The best shape of cluster for the spinless t–V model on a two-dimensional net with four-rings, 8-rings and four sites per cell at n = 1/2

Spinless fermions move on an infinite two-dimensional lattice with sites A, B, C and D in each cell. Each cell's bonds, with the far end's cell offset in brackets, are of two types:
  α: A–B, A–B(1,0)
  β: A–C, A–D, A–C(1,1), D–A(1,1)
Coordination numbers are 6 for A, and 2 for B, C and D.

  H = Σ_bonds [−t T_ij + V q_i q_j],

with T_ij = c†_i c_j + h.c. and q_i = n_i − ½. Here t = 1 and V = 2. There are n = 1/2 fermions per site, or 2 per cell, and e is the ground-state energy per site.

Which of these clusters of eight sites gives the highest lower bound on e? Sites are named by position, so B10 is site B of cell (1,0).
  (a) A00 C00 A10 B10 A20 B20 A30 B30
  (b) A01 D10 A11 B11 A21 B21 A31 B31
  (c) D00 A01 A11 B11 C11 D11 B21 C22
  (d) A00 D00 A10 B10 A11 D11 A22 C22
  (e) A00 D00 A10 B10 A11 C11 D11 C22
  (f) A00 B00 D00 A01 C01 A11 B11 C11
  (g) A00 D00 A11 B11 C11 D11 B21 C22
  (h) A00 B00 D00 A11 C11 D11 A22 C22
  (i) A00 D00 A11 B11 C11 D11 A22 C22

Bounds are rounded outwards (lower ones down, upper ones up). Gaps come from the printed numbers.

Averaging a ground state over the lattice's symmetries keeps its energy and gives equivalent terms equal means. The equivalent sites are C ~ D. So if a cluster operator h has the same total coefficient, for each type of term, as one cell of H, then 4e = ⟨h⟩, which is at least the lowest level λ of h over all sectors of particle number. Particle–hole symmetry makes a chemical potential unnecessary. A cluster's means refer to the lowest state of h, or to a mixture if there are several. A cell has two α bonds and four β bonds, so with the sites numbered as listed, equal weights are:
cluster | bonds | shape | weight of a bond (α, β) | of a site (A, B, C)
(a) | α 14 34 36 56 58 78, β 12 | path | 1/3, 4 | 1/4, 1/3, 2
(b) | α 14 34 36 56 58 78, β 25 | tree | 1/3, 4 | 1/4, 1/3, 2
(c) | α 24 34 37, β 13 35 36 38 | tree | 2/3, 1 | 1/2, 1/2, 1/2
(d) | α 14 34, β 12 25 56 58 67 78 | 4-ring, four dangling sites | 1, 2/3 | 1/4, 1, 2/3
(e) | α 14 34, β 12 16 25 56 57 58 | 4-ring, four dangling sites | 1, 2/3 | 1/3, 1, 1/2
(f) | α 12 47 67, β 13 18 36 45 68 | 4-ring, four dangling sites | 2/3, 4/5 | 1/3, 1/2, 2/3
(g) | α 34 37, β 12 15 23 35 36 38 | 4-ring, four dangling sites | 1, 2/3 | 1/2, 1/2, 1/2
(h) | α 12, β 13 15 34 45 46 48 67 78 | two 4-rings, one dangling site | 2, 1/2 | 1/3, 1, 1/2
(i) | α 34, β 12 15 23 35 36 38 67 78 | two 4-rings, one dangling site | 2, 1/2 | 1/3, 1, 1/2

Upper bounds come from trial states. Uncorrelated sites, filled at random, have energy 0. A Hartree–Fock state in a tripled cell (densities that differ by up to 0.88 on equivalent sites) gives e ≤ −0.8389. Separate strips holding 11/12 of the bonds, in matrix-product states of bond dimension 50, give e ≤ −0.7841. Large domains of trial states with densities 1/4 and 3/4 give e ≤ −0.9673. A gap is the distance from a lower bound to −0.9673, relative to the energy 0.9673 gained over the uncorrelated sites.

N lists the particle numbers in one optimal mixture, with uncertified probabilities.
cluster | equal weights | optimized weights | gap | N | seconds
(a) | −1.9182 | −1.6161 | 67% | 2 (0.063), 3 (0.311), 4 (0.245), 5 (0.311), 6 (0.064), others (0.006) | 0.3
(b) | −1.8994 | −1.5685 | 62% | 1 (0.007), 2 (0.122), 3 (0.175), 4 (0.390), 5 (0.176), 6 (0.122), 7 (0.008) | 0.3
(c) | −1.0951 | −0.9938 | 2.7% | 1 (0.05), 2 (0.45), 6 (0.45), 7 (0.05) | 0.1
(d) | −1.2892 | −1.2497 | 29% | 3 (0.015), 4 (0.970), 5 (0.015) | 0.2
(e) | −1.2162 | −1.1537 | 19% | 3 (0.467), 4 (0.066), 5 (0.467) | 0.2
(f) | −1.2287 | −1.1505 | 19% | 3 (0.46), 4 (0.08), 5 (0.46) | 0.2
(g) | −1.0748 | −0.9864 | 2.0% | 1 (0.03), 2 (0.47), 6 (0.47), 7 (0.03) | 0.1
(h) | −1.3570 | −1.1969 | 24% | 2 (0.059), 3 (0.438), 4 (0.007), 5 (0.438), 6 (0.058) | 0.2
(i) | −1.3110 | −1.0817 | 12% | 2 (0.15), 3 (0.35), 5 (0.35), 6 (0.15) | 0.1

Cluster (g) is best either way. More bonds do not settle it: (h) has 9, against 8 in (g). Reweighting helps (b) most, by 0.3309.

The weights of (a) round to
  h = −2 T_14 − 4 T_12 + 4 q_1 q_4 + 8 q_1 q_2.
With 0, 1, 2, … fermions the lowest levels are about 3.00, −6.464, −6.464, −6.464, −6.464, −6.464, −6.464, −6.464, 3.00. The proved minimum gives e ≥ −6.4642/4 ≥ −1.6161.

The weights of (c) round to
  h = −0.18 T_24 − 0.76 T_34 − 1.06 T_37 − 4(T_13 + T_35 + T_36 + T_38)/4 − 0.06 q_2 q_4 + 4 q_3 q_4 + 0.06 q_3 q_7 + 8(q_1 q_3 + q_3 q_5 + q_3 q_6 + q_3 q_8)/4.
The levels are about 3.00, −3.977, −3.975, −3.89, −3.30, −3.89, −3.975, −3.977, 3.00. The proved minimum gives e ≥ −3.9766/4 ≥ −0.9942. A separate certificate, not shown, has less rounded coefficients, and its own minimum over all particle numbers gives −0.9938.

For (g), h is the sum over rows of the coefficient times the average of the operators.
operators | equal share | mean at equal shares (uncertified) | optimized coefficient, rounded
T_ij on β bonds, total −4:
  T_12, T_15 | 1/3 | 0.58 | −0.41
  T_23, T_35 | 1/3 | 0.16 | −1.52
  T_36, T_38 | 1/3 | 0.25 | −2.07
q_i q_j on β bonds, total 8:
  q_1 q_2, q_1 q_5 | 1/3 | −0.19 | −0.13
  q_2 q_3, q_3 q_5 | 1/3 | −0.14 | 7.85
  q_3 q_6, q_3 q_8 | 1/3 | −0.18 | 0.28
The terms that leave no choice add −2(T_34 + T_37)/2 + 4(q_3 q_4 + q_3 q_7)/2.
The levels are about 3.00, −3.944, −3.945, −3.90, −3.70, −3.90, −3.945, −3.944, 3.00. The proved minimum gives e ≥ −3.9454/4 ≥ −0.9864. Equal weights let ⟨T_12⟩ exceed ⟨T_23⟩ by 0.42, and the optimum brings both to about 0.27.

The gap 0.0191 of (g) splits among the terms of H by the difference of their uncertified means:
term | coefficient per site | mean in the bound | in the best trial state | part of the gap
T_ij on α bonds | −0.5 | 0.30102 | 0.26442 | 0.01830
T_ij on β bonds | −1 | 0.26888 | 0.25226 | 0.01662
q_i q_j on α bonds | 1 | −0.19427 | −0.19455 | −0.00028
q_i q_j on β bonds | 2 | −0.18633 | −0.19417 | −0.01568
These approximate parts add up to 0.01896.

Two shapes can share H, each adding its own λ. Pairing (g) with (c) gives −0.9849, and pairing it with (a), (b), (d), (e), (f), (h) or (i) gains nothing at this precision.

Result: −0.9849 ≤ e ≤ −0.9673, a gap of 1.8%. The lower bound comes from pairing (g) with (c), by a separate certificate that is not shown. The best single-domain mean-field energy found, −0.8389, is too high by 0.1284 to 0.1460.

With V tripled, the optimized bounds become (a) −2.8066, (b) −2.7727, (c) −2.3427, (d) −2.4629, (e) −2.4084, (f) −2.4117, (g) −2.3378, (h) −2.4379 and (i) −2.3844, so the lead is unchanged.